Rotational levels of ²³Na¹²⁰Sn up to J = 80

For the ⁴Σ⁻ state of ²³Na¹²⁰Sn, with electron spin ignored, let ρ = r/(2.908 Å) > 0 be the scaled bond length and z = 1 − 1/ρ. At rotational quantum number J, in cm⁻¹,

H_J = 0.1033(−d²/dρ² + J(J + 1)/ρ²) + V, V = 86300z² − 59000z³ − 76000z⁴ − 195000z⁵ + 2200000z⁶.

The constant B = 0.1033 belongs to the reduced mass 19.291 u. V was fitted to CCSD(T)/def2-TZVPP energies from 2.58 to 3.50 Å (rms error 0.8 cm⁻¹ about its unrounded minimum) and made to keep a single well outside that range; the rounded numbers define H_J.

Bound the lowest eigenvalue E(J) for J ≤ 80, and the rotational constant B₀ = 0.1033⟨1/ρ²⟩ of the J = 0 state. All claims are about this model, not about experiment.

Bounds, including the coefficients of linear ones, the range of B₀'s percentage change and any figure marked "at least", are rounded outwards (lower ones down, upper ones up). Gaps and percentages come from the printed numbers.

By Sturm's theorem V ≥ 72340z² for all z < 1. The right side is Kratzer's potential, 72340/ρ² − 144680/ρ + 72340. Its 1/ρ² term joins the centrifugal one, leaving a Coulomb problem at any J. With g = 72340/0.1033 = 700290.416 and n = ½ + √(g + (J + ½)²),

E(J) ≥ 72340·(1 − g/n²).

At J = 0, n = 837.333715 and E ≥ 86.3; at J = 80, n = 841.196536 and E ≥ 748.4. The curve 72000z², also under V and with its own g = 696999.032, gives a lower bound β on the next level when n is raised by 1.

Trial functions ρ^p exp(−bρ) have rational moments. For J = 0 take p = 911.5 and b = 910, so that (1823 − k)⟨zᵏ⁺¹⟩ = (3 − 2k)⟨zᵏ⟩ + k⟨zᵏ⁻¹⟩ and ⟨z⟩ = 0.00165, ⟨z²⟩ = 0.000549751, ⟨z³⟩ = 1.51×10⁻⁶, ⟨z⁴⟩ = 9.04×10⁻⁷, ⟨z⁵⟩ = 8.27×10⁻¹⁰ and ⟨z⁶⟩ = 2.48×10⁻⁹. The kinetic energy is 0.1033·910²/1822 = 46.9499 and ⟨V⟩ = 47.4435 − 0.0888 − 0.0687 − 0.0002 + 0.0055. The sum ε, rounded up below, is an upper bound, and with the variance σ² Temple's lower bound is ε − σ²/(β − ε).

J | Kratzer's bound | p | b | ε | σ² | β | Temple's bound
0 | 86.3 | 911.5 | 910 | 94.242 | 3.68 | 258 | 94.218
20 | 129.6 | 912 | 910 | 137.485 | 3.62 | 301.1 | 137.462
40 | 255.1 | 913.3 | 910 | 262.851 | 3.55 | 426.1 | 262.828
60 | 461.8 | 910.5 | 905 | 469.616 | 3.62 | 632.1 | 469.592
80 | 748.4 | 908.6 | 900 | 756.586 | 3.69 | 917.7 | 756.562

At J = 80 the gap between the bounds, relative to the rotational energy 662.3, is 1.2% with Kratzer's curve (200 ms) and 0.0036% with Temple's (50 ms, given β). Mixing in the powers ρ^(p−2) to ρ^(p+2) gives [756.578647, 756.578650], or 4.5×10⁻⁷% (3 ms, given β, p and b), and with ρ^(p−4) to ρ^(p+4) the gap is 1.5×10⁻⁷% (6 ms). Those nine functions give 94.234723 ≤ E(0) ≤ 94.234724, 137.478538 ≤ E(20) ≤ 137.478539, 262.844174 ≤ E(40) ≤ 262.844175, 469.608729 ≤ E(60) ≤ 469.608730 and 756.578649 ≤ E(80) ≤ 756.578650.

H_J is linear in λ = J(J + 1), so E is a minimum of linear functions and concave in λ. It lies above the chord from λ = 0 to 6480, and below the line given by the J = 0 trial function, whose ⟨1/ρ²⟩ is 1820²/(1823·1822). For all 81 values of J at once,

94.234 + 0.102213λ ≤ E(J) ≤ 94.242 + 0.103017λ.

At J = 40 (λ = 1640) this reads 261.86332 ≤ E ≤ 263.18988. The chord loses 0.98 there, against 7.7 for Kratzer's curve.

B₀ is the slope at λ = 0, so it lies between the slopes of the chords on either side. The operator is just as well defined for the unphysical λ = ±¼. Thirteen functions give E ≥ 94.2089696743 at λ = −¼, E ≤ 94.2347230369 at 0 and E ≥ 94.2604763838 at ¼, so 0.103013387 ≤ B₀ ≤ 0.103013451. Zero-point motion thus changes the rotational constant of ²³Na¹²⁰Sn by −0.2775% to −0.2773%. Dunham's first-order estimate, with ω = 2√(0.1033·86300) and a₁ = −59000/86300 − 2, is B + 3B²(1 + a₁)/ω = 0.10301458, too high by at least 1.1×10⁻⁶.

Concavity also makes the rigid rotor E(0) + B₀λ an upper bound. Its certified excess, beside the usual centrifugal estimate (0.1033²/86300)λ², is:

J | excess | estimate
20 | [0.021806, 0.021836] | 0.0218116
40 | [0.33250, 0.33261] | 0.332566
60 | [1.65498, 1.65523] | 1.65635
80 | [5.18282, 5.18324] | 5.19206

At J = 80 the estimate is too high by at least 0.0088.

Gaps and ratios use the printed bounds unless stated. Intermediate decimals and uncertified values are each rounded from full precision.